17 strictly correlated dipoles in a dome-shaped dot with an exponential core

In the continuous plane, 17 dipoles have a density ρ that is the sum of a part ∝ exp(−2r), holding 1.5, and a part ∝ (1 − r²/36) for r < 6, holding 15.5. Pairs at distance d repel with w = 1/d³. V is the least mean repulsion of any plan, a joint distribution of the 17 positions with density ρ.

Bounds on V are rounded outwards (lower ones down, upper ones up), and percentages come from the printed numbers unless stated otherwise.

A first bound uses only ∫r²ρ = 1.5·1.5 + 15.5·12 = 188.25. As Σ_{i<j} d² = 17Σ|r_i|² − |Σr_i|², the mean d² of the 136 pairs is at most (1/8)·188.25 = 23.53125, and since w is falling and convex in d², V is at least 136 times w at that d²: V ≥ 1.19.

Upper bounds. The mean number N(r) within r is 1, 2, … at r = 0.686, 1.10, 1.47, 1.81, 2.12, 2.40, 2.67, 2.93, 3.19, 3.44, 3.69, 3.95, 4.21, 4.49, 4.80, 5.18. Cut ρ into 1700 thin annuli of equal weight, deal them into 100 equally likely configurations, optimize each one's angles and rotate it at random. Placing dipoles at N(r) = t, 1 + t, 2 + t, … for 0 < t < 1 gives V ≤ 5.6054, the zigzag t, 2 − t, 2 + t, 4 − t, 4 + t, … gives 5.4066, and annealing the deal gives 5.3423 (9 s).

Lower bounds. Suppose w ≥ g = u(r) + u(r′) + Σ_{l≤L} K_l(r, r′) cos lθ at all radii and mutual angles θ, where each kernel K_l is positive semidefinite. Summed over all pairs and self-pairs, its term is a sum of squared multipole moments, which average at least those of ρ (zero for l > 0). So V ≥ 16∫ρu + ½∬ρρK₀ − ½Σ∫ρK_l(r, r). A semidefinite program finds g in 20 radial splines, and interval arithmetic checks it everywhere, lowering it slightly where needed. Gaps to the best plan are relative to its repulsion:
L | unknowns | V ≥ | gap | time | g at r = r′ = 3.1
0 | 210 | 1.9408 | 64% | 4 s | 0.00420
1 | 420 | 3.4565 | 35% | 7 s | 0.01172 + 0.01421 cos θ
2 | 630 | 4.3131 | 19% | 10 s | 0.02271 + 0.03472 cos θ + 0.01621 cos 2θ
3 | 840 | 4.8293 | 9.6% | 10 s | 0.03544 + 0.05681 cos θ + 0.03381 cos 2θ + 0.01423 cos 3θ
4 | 1050 | 5.1001 | 4.5% | 11 s | 0.04875 + 0.07992 cos θ + 0.05329 cos 2θ + 0.02901 cos 3θ + 0.01108 cos 4θ
6 | 1470 | 5.2952 | 0.88% | 22 s | 0.06771 + 0.11207 cos θ + 0.08007 cos 2θ + 0.05044 cos 3θ + 0.02766 cos 4θ + 0.01249 cos 5θ + 0.00374 cos 6θ
8 | 1890 | 5.3128 | 0.55% | 27 s | 0.07173 + 0.11883 cos θ + 0.08579 cos 2θ + 0.05556 cos 3θ + 0.03181 cos 4θ + 0.01575 cos 5θ + 0.00617 cos 6θ + 0.00167 cos 7θ + 0.00015 cos 8θ
12 | 2730 | 5.3138 | 0.53% | 64 s | 0.07130 + 0.11835 cos θ + 0.08493 cos 2θ + 0.05523 cos 3θ + 0.03136 cos 4θ + 0.01574 cos 5θ + 0.00600 cos 6θ + 0.00183 cos 7θ + 0.00017 cos 8θ + 0.00019 cos 9θ + 0.00015 cos 10θ + 0.00022 cos 11θ + 0.00005 cos 12θ

So 5.3138 ≤ V ≤ 5.3423. What follows is uncertified. In the best plan, multipole fluctuations account for 6% of the unrounded gap (l = 1), 4% (l = 2), 7% (l = 3), 6% (l = 4) and 3% (l = 5). The rest is any other l, w − g on the plan's pairs, and discretization.

The bound's derivative approximates the Kantorovich potential v = δV/δρ; a trap −v would balance the repulsion. The last three columns are averages over the best plan, for a dipole at r and for the count within r:
r | N(r) | ρ | v − v(5.6) | outward force | distance to nearest neighbour | count's variance
0.26 | 0.20 | 0.84 | 2.57 | 0.68 | 1.4 | 0.2
0.49 | 0.59 | 0.63 | 2.36 | 1.1 | 1.3 | 0.2
1.2 | 2.25 | 0.35 | 1.55 | 0.98 | 1.4 | 0.5
1.8 | 3.98 | 0.28 | 1.08 | 0.60 | 1.7 | 0.8
2.4 | 5.99 | 0.24 | 0.785 | 0.43 | 1.8 | 0.1
2.8 | 7.48 | 0.22 | 0.630 | 0.37 | 2.0 | 0.9
3.3 | 9.44 | 0.19 | 0.460 | 0.33 | 2.1 | 0.7
3.7 | 11.04 | 0.17 | 0.340 | 0.28 | 2.2 | 0.7
4.2 | 12.97 | 0.14 | 0.215 | 0.22 | 2.4 | 0.7
4.7 | 14.68 | 0.11 | 0.117 | 0.17 | 2.6 | 0.3
5.4 | 16.44 | 0.052 | 0.0204 | 0.11 | 2.9 | 0.7
5.6 | 16.74 | 0.035 | 0 | 0.097 | 3.0 | 0.3

How closely the rounded series for g follow w at r = r′ = 3.1:
θ | w | L = 1 | L = 2 | L = 4 | L = 12
15° | 1.88683 | 0.02545 | 0.07029 | 0.19815 | 0.31689
30° | 0.24201 | 0.02403 | 0.06088 | 0.13907 | 0.17959
45° | 0.07487 | 0.02177 | 0.04726 | 0.07367 | 0.07484
60° | 0.03357 | 0.01883 | 0.03197 | 0.02752 | 0.03170
75° | 0.01860 | 0.01540 | 0.01766 | 0.00831 | 0.01851
90° | 0.01187 | 0.01172 | 0.00650 | 0.00654 | 0.01180
105° | 0.00840 | 0.00804 | −0.00031 | 0.00797 | 0.00833
120° | 0.00646 | 0.00462 | −0.00276 | 0.00562 | 0.00640
150° | 0.00466 | −0.00059 | 0.00075 | 0.00064 | 0.00466
180° | 0.00420 | −0.00249 | 0.00420 | 0.00419 | 0.00240

Each program's dual is a relaxed pair distribution. In any plan 17 + 2⟨Σ_{i<j} cos lθ⟩ is a mean square, but these distributions need to keep it nonnegative only for l ≤ L:
l | L = 1 | L = 2 | L = 4 | L = 12 | plan
1 | 0.1 | 0.3 | 0.1 | 0.02 | 0.2
2 | −245 | 0.4 | 1.7 | 2.1 | 1.9
3 | 61 | −227 | 0.5 | 1.9 | 2.4
4 | 263 | 78 | 7 | 1.2 | 3
5 | −54 | 39 | −168 | 11 | 12
6 | −202 | 222 | 89 | 14 | 10